# Second-order perturbation theory made rigorous with dressed annihilators: one C–N σ bond and two lone pairs of carbamic acid with its H5–N–C–O3 dihedral at 90°

Carbamic acid (CH₃NO₂, SMILES NC(=O)O, with its heavy atoms numbered from the left), turned about its N–C bond so that the dihedral H5–N–C–O3 is 90° (from 180°). Bond lengths in Å: N–C 1.35. We keep 6 electrons in 4 localized RHF/cc-pVDZ orbitals, and freeze the other 26. Filled in the mean field: 1 = σ(N–C), 2 = p(O3), 3 = p(N). Empty: 4 = σ*(N–C).

H = Σ h_pq E_pq + ½ Σ (pq|rs) (E_pq E_rs − δ_qr E_ps), where E_pq = a†_p↑ a_q↑ + a†_p↓ a_q↓. It is defined by these rounded integrals, in units of 10 millihartree, with h_pq = h_qp and (pq|rs) = (qp|rs) = (rs|pq). Any others are zero.
h11 = −350, h22 = −234, h33 = −265, h44 = −220, h12 = 3, h13 = 4, h14 = −16, h23 = −3, h24 = −7, h34 = −1
(11|11) = 81, (11|22) = 31, (11|33) = 57, (11|44) = 72, (22|22) = 74, (22|33) = 24, (22|44) = 34, (33|33) = 64, (33|44) = 53, (44|44) = 70
(13|13) = 5, (14|14) = 16, (24|24) = 2, (34|34) = 3
(11|12) = 2, (11|14) = 3, (11|23) = 1, (11|24) = 4, (22|12) = −1, (22|13) = −2, (22|14) = −5, (22|23) = −1, (22|24) = −7, (22|34) = 1, (33|12) = 2, (33|14) = 12, (33|24) = 3, (44|12) = 1, (44|14) = 1, (44|24) = 4
(12|14) = 2, (13|34) = 3, (14|24) = 1

Proved bounds are rounded outwards, and the gaps between them come from the printed numbers. Means, estimates and other approximate numbers below are rounded one at a time, so a list of them can miss its exact total in the last digit, and one that shows as zero may just be small.

The aim is to bound the lowest energy E of 6 electrons from below. The plan, which follows Hastings, is to square operators that annihilate the ground state to first order in the repulsion. Write E12 for E_pq with p = 1 and q = 2, n1 = E11, T12 = E12 + E21, a1 = a_1↑ and |A|² = A†A.

## Normal order about the mean field

The mean-field determinant Φ = |2220⟩ has the energy −1041, which is worked out below. Let i and j run over its filled orbitals and a and b over its empty ones, and count holes and excited electrons by x1 = 2 − n1, x2 = 2 − n2, x3 = 2 − n3 and x4 = n4. Then
H = −1041 + F + V + V† + W,
where V = ½ Σ (ia|jb) E_ai E_bj excites two electrons:
V = 8 E41² + E41E42 + E42² + 1.5 E43²
W is the rest of the repulsion, written with operators X_pq (p ≤ q) that give zero on Φ: the de-excitations E_ia, the T_ij and T_ab, and δn_p, which is n_p less its value in Φ. It is Σ (pq|rs) X_pq† X_rs, with a factor ½ on each term in which neither X is a de-excitation. That leaves a one-electron operator F. It is the Fock operator, measured from Φ,
98 x1 + 50 x2 + 44 x3 + 77 x4 + 8 T12 − 2 T14 − 2 T23 − 2 T24 + T34
less the self-repulsion that W gives to a single hole or excited electron, which is ½ Σ_k (ik|kj) or ½ Σ_c (ac|cb), summed over the orbitals on its own side:
F = 55 x1 + 13 x2 + 9.5 x3 + 42 x4 + 8.5 T12 − 2 T14 − 2.5 T23 − 2 T24 + T34

## A trial state

H is small enough to diagonalize numerically, so we use the ground state and its energy to choose a short trial state, allowing up to seven configurations and 26 determinants in all. For an upper bound, mix these configurations, where |2↑2↓⟩ means a†_1↑ a†_1↓ a†_2↑ a†_3↑ a†_3↓ a†_4↓ acting on the vacuum, and so on:
φ1 = |2220⟩
φ2 = |0222⟩
φ3 = |2↑2↓⟩ − |2↓2↑⟩
φ4 = |↑22↓⟩ − |↓22↑⟩
φ5 = |2202⟩
φ6 = |22↑↓⟩ − |22↓↑⟩
The determinant |2220⟩ has the energy −2·350 − 2·234 − 2·265 + 81 + 74 + 64 + 4·31 + 4·57 + 4·24 − 2·5 = −1041. By the Slater–Condon rules, the lower triangle of ⟨φi|H + 1041|φj⟩ is
φ1: 0
φ2: 16, 245
φ3: −4, −4, 194
φ4: −4, −8, −14, 270
φ5: 3, 5, 0, −6, 170
φ6: 2, 0, 4, 0, 2, 148
Take ψ = 200 φ1 − 13 φ2 + 4 φ3 + 3 φ4 − 3 φ5 − 3 φ6. Then ⟨ψ|H + 1041|ψ⟩ = −49457 and ⟨ψ|ψ⟩ = 40246, so E ≤ −1041 − 49457/40246 ≤ −1042.22.

For comparison, second-order perturbation theory lowers the energy by Σ (ia|jb)(2 (ia|jb) − (ib|ja))/(ε_a + ε_b − ε_i − ε_j). With the diagonal of the Fock matrix as ε, and one term for each set of orbitals, that is 256/350 + 2/302 + 4/254 + 9/242 ≈ 0.79. It is an estimate, and not a bound in either direction.

## Dropping the rest of the repulsion

W gives zero on Φ, so dropping it costs nothing at first order. But it has to be nonnegative, and the factor ½, or the rounding of the integrals, can spoil that. Here T13² has the coefficient 2.5, |E34|² has 3 and each of their cross terms 3, whose square is more than the product. Add a little of some |X|², and pay for that out of F, using |E_ia|² ≤ x_i + x_a, δn_p² ≤ 2 x_p, and T_pq² ≤ 2 x_p + 2 x_q for two filled or two empty orbitals. Where W has some to spare, it can give to F instead, because an integer q has q² ≥ ±q. We tune these amounts numerically for the best bound, together with the weights of the squares in the next section.

Since the δn add up to zero, δn4 can be eliminated, and an exact Cholesky factorization of the coefficients then shows that
W + 0.6 T12² + 0.6 T13² + 0.3 T23² + 2.8|E24|² + 0.9|E34|² − 1.5 δn1² − 1.7 δn2² − 2.6(δn1 + δn4)² ≥ 0.
Use (δn1 + δn4)² ≥ −x1 + x4. The terms after W are at most 3.5 x1 + 2.9 x2 + 2.7 x3 + 1.1 x4, which comes out of F.

## Dressing the annihilators

To first order the ground state is (1 − ½ Σ t_iajb E_ai E_bj) Φ, for some amplitudes t. To that order it is annihilated by a_a + θ_a and by a_i† + θ_i, where
θ_a = Σ t_iajb a_i E_bj (summed over i, j, b) and θ_i = −Σ t_iajb a_a† E_bj (summed over a, j, b).
Square each of these with a weight w_p, and add its partner w_p |θ_p†|², and the same for spin down. The squares contain w_p x_p, which comes out of F. Their cross terms add up to exactly V + V† if
t_iajb = (ia|jb)/(w_i + w_a + w_j + w_b).
What remains is the anticommutator w_p (θ†θ + θθ†), in which the partner has cancelled the terms with six fermion operators. To bound it, expand θ = Σ c_m m, where each m is a different product of three operators that create holes or excited electrons. Each m†m + mm† is at most 1. If m and m′ have no factor in common, m† anticommutes with m′. If they share one or two factors, their cross terms are at most ½ |c c′| or |c c′| times the number of holes and excited electrons in the spin orbitals that they don't share.

The constants add up to the second-order formula with w_a in place of ε_a and −w_i in place of ε_i, so the weights should be as large as F allows. Its coefficients of x, after paying for W, are (51.5, 10.1, 6.8, 40.9). There are as many holes as excited electrons, so a chemical potential can move any amount from one side to the other. Only the sums w_i + w_a matter, and the tightest limit is about w3 + w4 ≤ 47.7. It can be worth exceeding a limit, but then the leftover one-electron operator goes negative, and that is paid for below. To avoid that, some must also be kept back for the cross terms, and a term b T_pq between two filled or two empty orbitals needs the amounts kept back from them to have a product of about b² or more. We alternate between tuning and adjusting what is kept back for the cross terms, and stop after three adjustments. Tuning the weights numerically, together with the changes to W, gives
w1 = 63, w2 = 6.3, w3 = 20, w4 = 6.3
The second-order formula then gives 256/138.6 + 2/81.9 + 4/25.2 + 9/52.6 ≈ 2.20.
With Σ for the sum over the two spins, and rounding up,
θ1 = −(16/138.6) a4†E41 − (1/81.9) a4†E42
63 Σ (θ1†θ1 + θ1θ1†) ≤ 1.7 + 0.09 x1 + 0.09 x2
θ2 = −(1/81.9) a4†E41 − (2/25.2) a4†E42
6.3 Σ (θ2†θ2 + θ2θ2†) ≤ 0.09 + 0.01 x1 + 0.01 x2
θ3 = −(3/52.6) a4†E43
20 Σ (θ3†θ3 + θ3θ3†) ≤ 0.14
θ4 = (16/138.6) a1E41 + (1/81.9) a1E42 + (1/81.9) a2E41 + (2/25.2) a2E42 + (3/52.6) a3E43
6.3 Σ (θ4†θ4 + θ4θ4†) ≤ 0.3 + 0.14 x1 + 0.13 x2 + 0.08 x3

Subtracting all this leaves the one-electron operator
−11.74 x1 + 3.57 x2 − 13.28 x3 + 34.6 x4 + 8.5 T12 − 2 T14 − 2.5 T23 − 2 T24 + T34
It is zero in Φ. Filling the lowest eigenvectors of its matrix, with their eigenvalues bounded in exact arithmetic, shows that it is never below −0.9. Hence
E ≥ −1041 − 1.7 − 0.09 − 0.14 − 0.3 − 0.9 = −1044.13

The lower bound is at most 1.91 below the upper bound. Evaluating each nonnegative part in ψ shows where that slack lies.

| part | slack |
| --- | --- |
| the squares of the dressed operators | 0.68 |
| their partners | 0.01 |
| the bounds on the anticommutators | 0.04 |
| the dropped W, and the bounds on the terms added to it | 0.37 |
| the leftover one-electron operator | 0.81 |

We also tried keeping part of |E14|² back from W and dressing it too, but that raised the bound by only about 0.03, so we stay with the simpler proof. For such a try we roughly estimate each de-excitation's gain, and take up to four, in the order of their orbitals, from those whose estimates are over 8% of the largest.

## Result

So −1044.13 ≤ E ≤ −1042.22 is proved for this Hamiltonian. The window is 1.91 wide (about 19 millihartree), against the 1.22 by which the upper bound lies below the mean-field determinant. Diagonalizing in floating point gives E ≈ −1042.27, which isn't part of the proof.

# The same method for one C–N σ bond and two lone pairs of carbamic acid with its H5–N–C–O3 dihedral at 30°

Carbamic acid (CH₃NO₂, SMILES NC(=O)O, with its heavy atoms numbered from the left), turned about its N–C bond so that the dihedral H5–N–C–O3 is 30° (from 180°). Bond lengths in Å: N–C 1.35. We keep 6 electrons in 4 localized RHF/cc-pVDZ orbitals, and freeze the other 26. Filled in the mean field: 1 = σ(N–C), 2 = p(O3), 3 = p(N). Empty: 4 = σ*(N–C).

H = Σ h_pq E_pq + ½ Σ (pq|rs) (E_pq E_rs − δ_qr E_ps), where E_pq = a†_p↑ a_q↑ + a†_p↓ a_q↓. It is defined by these rounded integrals, in units of 10 millihartree, with h_pq = h_qp and (pq|rs) = (qp|rs) = (rs|pq). Any others are zero.
h11 = −351, h22 = −233, h33 = −266, h44 = −221, h12 = 4, h13 = 2, h14 = −14, h23 = −2, h24 = −7
(11|11) = 81, (11|22) = 31, (11|33) = 57, (11|44) = 72, (22|22) = 73, (22|33) = 25, (22|44) = 34, (33|33) = 61, (33|44) = 53, (44|44) = 69
(13|13) = 6, (14|14) = 16, (24|24) = 2, (34|34) = 3
(11|12) = 1, (11|14) = 4, (11|24) = 5, (22|12) = −1, (22|13) = −1, (22|14) = −5, (22|24) = −7, (33|12) = 2, (33|14) = 11, (33|24) = 3, (44|12) = 1, (44|14) = 1, (44|24) = 4
(12|14) = 2, (13|34) = 2, (14|24) = 1

The aim is to bound the lowest energy E of 6 electrons from below.

## Normal order about the mean field

The mean-field determinant Φ = |2220⟩ has the energy −1045, which is worked out below. Let i and j run over its filled orbitals and a and b over its empty ones, and count holes and excited electrons by x1 = 2 − n1, x2 = 2 − n2, x3 = 2 − n3 and x4 = n4. Then
H = −1045 + F + V + V† + W,
where V = ½ Σ (ia|jb) E_ai E_bj excites two electrons:
V = 8 E41² + E41E42 + E42² + 1.5 E43²
W is the rest of the repulsion, written with operators X_pq (p ≤ q) that give zero on Φ: the de-excitations E_ia, the T_ij and T_ab, and δn_p, which is n_p less its value in Φ. That leaves a one-electron operator F. It is the Fock operator, measured from Φ,
100 x1 + 48 x2 + 47 x3 + 76 x4 + 8 T12 − 2 T23
less the self-repulsion that W gives to a single hole or excited electron, which is ½ Σ_k (ik|kj) or ½ Σ_c (ac|cb), summed over the orbitals on its own side:
F = 56.5 x1 + 11.5 x2 + 13.5 x3 + 41.5 x4 + 8 T12 − 2 T23

## A trial state

H is small enough to diagonalize numerically, so we use the ground state and its energy to choose a short trial state, allowing up to seven configurations and 26 determinants in all. For an upper bound, mix these configurations, where |2220⟩ means a†_1↑ a†_1↓ a†_2↑ a†_2↓ a†_3↑ a†_3↓ acting on the vacuum, and so on:
φ1 = |2220⟩
φ2 = |0222⟩
φ3 = |2202⟩
The determinant |2220⟩ has the energy −2·351 − 2·233 − 2·266 + 81 + 73 + 61 + 4·31 + 4·57 + 4·25 − 2·6 = −1045. By the Slater–Condon rules, the lower triangle of ⟨φi|H + 1045|φj⟩ is
φ1: 0
φ2: 16, 246
φ3: 3, 6, 170
Take ψ = 50 φ1 − 3 φ2 − φ3. Then ⟨ψ|H + 1045|ψ⟩ = −2680 and ⟨ψ|ψ⟩ = 2510, so E ≤ −1045 − 2680/2510 ≤ −1046.06.

For comparison, second-order perturbation theory lowers the energy by Σ (ia|jb)(2 (ia|jb) − (ib|ja))/(ε_a + ε_b − ε_i − ε_j). With the diagonal of the Fock matrix as ε, and one term for each set of orbitals, that is 256/352 + 2/300 + 4/248 + 9/246 ≈ 0.79.

## Dropping the rest of the repulsion

W gives zero on Φ, so dropping it costs nothing at first order. But it has to be nonnegative, and the factor ½, or the rounding of the integrals, can spoil that. Here T12² has the coefficient 0, |E14|² has 16 and each of their cross terms 2, whose square is more than the product. Add a little of some |X|², and pay for that out of F, using |E_ia|² ≤ x_i + x_a, δn_p² ≤ 2 x_p, and T_pq² ≤ 2 x_p + 2 x_q for two filled or two empty orbitals. Where W has some to spare, it can give to F instead, because an integer q has q² ≥ ±q.

Since the δn add up to zero, δn4 can be eliminated, and an exact Cholesky factorization of the coefficients then shows that
W + 0.4 δn3² + 0.7 T12² + 1.6|E24|² − 0.8 δn1² − 1.1(δn1 + δn4)² ≥ 0.
Use (δn1 + δn4)² ≥ −x1 + x4. The terms after W are at most 1.7 x1 + 3 x2 + 0.8 x3 + 0.5 x4, which comes out of F.

## Dressing the annihilators

The constants add up to the second-order formula with w_a in place of ε_a and −w_i in place of ε_i, so the weights should be as large as F allows. Its coefficients of x, after paying for W, are (54.8, 8.5, 12.7, 41). Only the sums w_i + w_a matter, and the tightest limit is about w2 + w4 ≤ 49.5. It can be worth exceeding a limit, but then the leftover one-electron operator goes negative, and that is paid for below. Tuning the weights numerically, together with the changes to W, gives
w1 = 77, w2 = 14, w3 = 36, w4 = 14
The second-order formula then gives 256/182 + 2/119 + 4/56 + 9/100 ≈ 1.58.
With Σ for the sum over the two spins, and rounding up,
θ1 = −(16/182) a4†E41 − (1/119) a4†E42
77 Σ (θ1†θ1 + θ1θ1†) ≤ 1.21 + 0.06 x1 + 0.06 x2
θ2 = −(1/119) a4†E41 − (2/56) a4†E42
14 Σ (θ2†θ2 + θ2θ2†) ≤ 0.04 + 0.01 x1 + 0.01 x2
θ3 = −(3/100) a4†E43
36 Σ (θ3†θ3 + θ3θ3†) ≤ 0.07
θ4 = (16/182) a1E41 + (1/119) a1E42 + (1/119) a2E41 + (2/56) a2E42 + (3/100) a3E43
14 Σ (θ4†θ4 + θ4θ4†) ≤ 0.29 + 0.12 x1 + 0.1 x2 + 0.06 x3

Subtracting all this leaves the one-electron operator
−22.39 x1 − 5.67 x2 − 23.36 x3 + 27 x4 + 8 T12 − 2 T23
It is zero in Φ. Filling the lowest eigenvectors of its matrix, with their eigenvalues bounded in exact arithmetic, shows that it is never below 0. Hence
E ≥ −1045 − 1.21 − 0.04 − 0.07 − 0.29 = −1046.61

The lower bound is at most 0.55 below the upper bound.

| part | slack |
| --- | --- |
| the squares of the dressed operators | 0.24 |
| their partners | 0.01 |
| the bounds on the anticommutators | 0.03 |
| the dropped W, and the bounds on the terms added to it | 0.23 |
| the leftover one-electron operator | 0.04 |

We also tried keeping part of |E14|² back from W and dressing it too, but that raised the bound by only about 0.01, so we stay with the simpler proof.

## Result

So −1046.61 ≤ E ≤ −1046.06 is proved for this Hamiltonian. The window is 0.55 wide (about 5.5 millihartree), against the 1.06 by which the upper bound lies below the mean-field determinant. Diagonalizing in floating point gives E ≈ −1046.12, which isn't part of the proof.

# The same method for one C–O σ bond and one Si–C σ bond of the molecule C=[Si]1CO1

The molecule C₂H₄OSi (SMILES C=[Si]1CO1, with its heavy atoms numbered from the left). Bond lengths in Å: Si–C3 1.84; C3–O 1.51. We keep 4 electrons in 4 localized RHF/6-31G orbitals, and freeze the other 34. Filled in the mean field: 1 = σ(C3–O), 2 = σ(Si–C3). Empty: 3 = σ*(Si–C3), 4 = σ*(C3–O).

H = Σ h_pq E_pq + ½ Σ (pq|rs) (E_pq E_rs − δ_qr E_ps), where E_pq = a†_p↑ a_q↑ + a†_p↓ a_q↓. It is defined by these rounded integrals, in millihartree, with h_pq = h_qp and (pq|rs) = (qp|rs) = (rs|pq). Any others are zero.
h11 = −2354, h22 = −1938, h33 = −1201, h44 = −1509, h12 = −241, h13 = 51, h14 = −36, h23 = 183, h24 = −81, h34 = 1
(11|11) = 727, (11|22) = 390, (11|33) = 375, (11|44) = 632, (22|22) = 561, (22|33) = 481, (22|44) = 422, (33|33) = 452, (33|44) = 403, (44|44) = 627
(12|12) = 15, (13|13) = 10, (14|14) = 177, (23|23) = 115, (24|24) = 22, (34|34) = 17
(11|12) = 32, (11|13) = −29, (11|14) = −90, (11|23) = −63, (11|24) = 33, (11|34) = −11, (22|12) = 23, (22|13) = −12, (22|14) = 72, (22|23) = −64, (22|24) = 19, (22|34) = −15, (33|12) = 20, (33|13) = −10, (33|14) = 57, (33|23) = −46, (33|24) = 16, (33|34) = −14, (44|12) = 23, (44|13) = −22, (44|14) = −11, (44|23) = −101, (44|24) = 23, (44|34) = −11
(12|13) = −9, (12|14) = 3, (12|23) = −2, (12|24) = 16, (12|34) = −13, (13|14) = 3, (13|23) = 3, (13|24) = −12, (13|34) = 10, (14|23) = −53, (14|24) = −3, (14|34) = −10, (23|24) = −1, (23|34) = 3, (24|34) = −17

The aim is to bound the lowest energy E of 4 electrons from below.

## Normal order about the mean field

The mean-field determinant Φ = |2200⟩ has the energy −5766, which is worked out below. Let i and j run over its filled orbitals and a and b over its empty ones, and count holes and excited electrons by x1 = 2 − n1, x2 = 2 − n2, x3 = n3 and x4 = n4. Then
H = −5766 + F + V + V† + W,
where V = ½ Σ (ia|jb) E_ai E_bj excites two electrons:
V = 5 E31² + 3 E31E41 + 3 E31E32 − 12 E31E42 + 88.5 E41² − 53 E41E32 − 3 E41E42 + 57.5 E32² − E32E42 + 11 E42²
W is the rest of the repulsion, written with operators X_pq (p ≤ q) that give zero on Φ: the de-excitations E_ia, the T_ij and T_ab, and δn_p, which is n_p less its value in Φ. That leaves a one-electron operator F. It is the Fock operator, measured from Φ,
862 x1 + 612 x2 + 386 x3 + 400 x4 − 186 T12 + 2 T14 + 2 T23 + T24 − 53 T34
less the self-repulsion that W gives to a single hole or excited electron, which is ½ Σ_k (ik|kj) or ½ Σ_c (ac|cb), summed over the orbitals on its own side:
F = 491 x1 + 324 x2 + 151.5 x3 + 78 x4 − 158.5 T12 + 2 T14 + 2 T23 + T24 − 40.5 T34

## A trial state

H is small enough to diagonalize numerically, so we use the ground state and its energy to choose a short trial state, allowing up to seven configurations and 26 determinants in all. For an upper bound, mix these configurations, where |↑↓02⟩ means a†_1↑ a†_2↓ a†_4↑ a†_4↓ acting on the vacuum, and so on:
φ1 = |2200⟩
φ2 = |0202⟩
φ3 = |2020⟩
φ4 = |↑↑↓↓⟩ − 2|↑↓↑↓⟩ + |↑↓↓↑⟩ + |↓↑↑↓⟩ − 2|↓↑↓↑⟩ + |↓↓↑↑⟩
φ5 = |↑↓02⟩ − |↓↑02⟩
φ6 = |2002⟩
φ7 = |0022⟩
The determinant |2200⟩ has the energy −2·2354 − 2·1938 + 727 + 561 + 4·390 − 2·15 = −5766. By the Slater–Condon rules, the lower triangle of ⟨φi|H + 5766|φj⟩ is
φ1: 0
φ2: 177, 1704
φ3: 115, 0, 1315
φ4: −318, −240, −240, 19164
φ5: 6, −338, 0, 234, 2794
φ6: 22, 15, 17, 78, −320, 1568
φ7: 0, 115, 177, −318, 6, 10, 3003
Take ψ = 200 φ1 − 21 φ2 − 17 φ3 + 3 φ4 − 3 φ5 − 3 φ6 + 2 φ7. Then ⟨ψ|H + 5766|ψ⟩ = −1350079 and ⟨ψ|ψ⟩ = 40869, so E ≤ −5766 − 1350079/40869 ≤ −5799.0.

For comparison, second-order perturbation theory lowers the energy by Σ (ia|jb)(2 (ia|jb) − (ib|ja))/(ε_a + ε_b − ε_i − ε_j). With the diagonal of the Fock matrix as ε, and one term for each set of orbitals, that is 100/2496 + 18/2510 + 18/2246 + 9268/2260 + 31329/2524 + 18/2274 + 13225/1996 + 2/2010 + 484/2024 ≈ 23.4.

## Dropping the rest of the repulsion

W gives zero on Φ, so dropping it costs nothing at first order. But it has to be nonnegative, and the factor ½, or the rounding of the integrals, can spoil that. Here |E24|² has the coefficient 22, T34² has 8.5 and each of their cross terms −17, whose square is more than the product. Add a little of some |X|², and pay for that out of F, using |E_ia|² ≤ x_i + x_a, δn_p² ≤ 2 x_p, and T_pq² ≤ 2 x_p + 2 x_q for two filled or two empty orbitals. Where W has some to spare, it can give to F instead, because an integer q has q² ≥ ±q.

Since the δn add up to zero, δn4 can be eliminated, and an exact Cholesky factorization of the coefficients then shows that
W + 6 T12² + 5|E13|² + 11|E24|² + 7 T34² − δn1² − 8 δn2² ≥ 0.
The terms after W are at most 16 x1 + 15 x2 + 19 x3 + 25 x4, which comes out of F.

## Dressing the annihilators

The constants add up to the second-order formula with w_a in place of ε_a and −w_i in place of ε_i, so the weights should be as large as F allows. Its coefficients of x, after paying for W, are (475, 309, 132.5, 53). Only the sums w_i + w_a matter, and the tightest limit is about w2 + w4 ≤ 362. It can be worth exceeding a limit, but then the leftover one-electron operator goes negative, and that is paid for below. Tuning the weights numerically, together with the changes to W, gives
w1 = 222, w2 = 56, w3 = 126, w4 = 56
The second-order formula then gives 100/696 + 18/626 + 18/530 + 9268/460 + 31329/556 + 18/390 + 13225/364 + 2/294 + 484/224 ≈ 115.2.
With Σ for the sum over the two spins, and rounding up,
θ1 = −(10/696) a3†E31 − (3/626) a3†E41 − (3/530) a3†E32 + (12/460) a3†E42 − (3/626) a4†E31 − (177/556) a4†E41 + (53/460) a4†E32 + (3/390) a4†E42
222 Σ (θ1†θ1 + θ1θ1†) ≤ 54.9 + 9.4 x1 + 12.4 x2 + 13.9 x3 + 12.1 x4
θ2 = −(3/530) a3†E31 + (53/460) a3†E41 − (115/364) a3†E32 + (1/294) a3†E42 + (12/460) a4†E31 + (3/390) a4†E41 + (1/294) a4†E32 − (22/224) a4†E42
56 Σ (θ2†θ2 + θ2θ2†) ≤ 14.8 + 3.7 x1 + 2.9 x2 + 5.1 x3 + 5.5 x4
θ3 = (10/696) a1E31 + (3/626) a1E41 + (3/530) a1E32 − (12/460) a1E42 + (3/530) a2E31 − (53/460) a2E41 + (115/364) a2E32 − (1/294) a2E42
126 Σ (θ3†θ3 + θ3θ3†) ≤ 30.8 + 7.8 x1 + 6.8 x2 + 5.2 x3 + 6.8 x4
θ4 = (3/626) a1E31 + (177/556) a1E41 − (53/460) a1E32 − (3/390) a1E42 − (12/460) a2E31 − (3/390) a2E41 − (1/294) a2E32 + (22/224) a2E42
56 Σ (θ4†θ4 + θ4θ4†) ≤ 15 + 5.3 x1 + 5.7 x2 + 3.7 x3 + 2.9 x4

Subtracting all this leaves the one-electron operator
226.8 x1 + 225.2 x2 − 21.4 x3 − 30.3 x4 − 158.5 T12 + 2 T14 + 2 T23 + T24 − 40.5 T34
It is zero in Φ. Filling the lowest eigenvectors of its matrix, with their eigenvalues bounded in exact arithmetic, shows that it is never below −0.5. Hence
E ≥ −5766 − 54.9 − 14.8 − 30.8 − 15 − 0.5 = −5882

The lower bound is at most 83.0 below the upper bound.

| part | slack |
| --- | --- |
| the squares of the dressed operators | 57.7 |
| their partners | 1.2 |
| the bounds on the anticommutators | 2.7 |
| the dropped W, and the bounds on the terms added to it | 13.5 |
| the leftover one-electron operator | 7.8 |
| rounding of the total and of the rows above | 0.1 |

We also tried keeping parts of |E14|² and |E23|² back from W and dressing them too, but that raised the bound by only about 6, so we stay with the simpler proof.

## Result

So −5882.0 ≤ E ≤ −5799.0 is proved for this Hamiltonian. The window is 83.0 millihartree wide, against the 33 by which the upper bound lies below the mean-field determinant. Diagonalizing in floating point gives E ≈ −5799.9, which isn't part of the proof.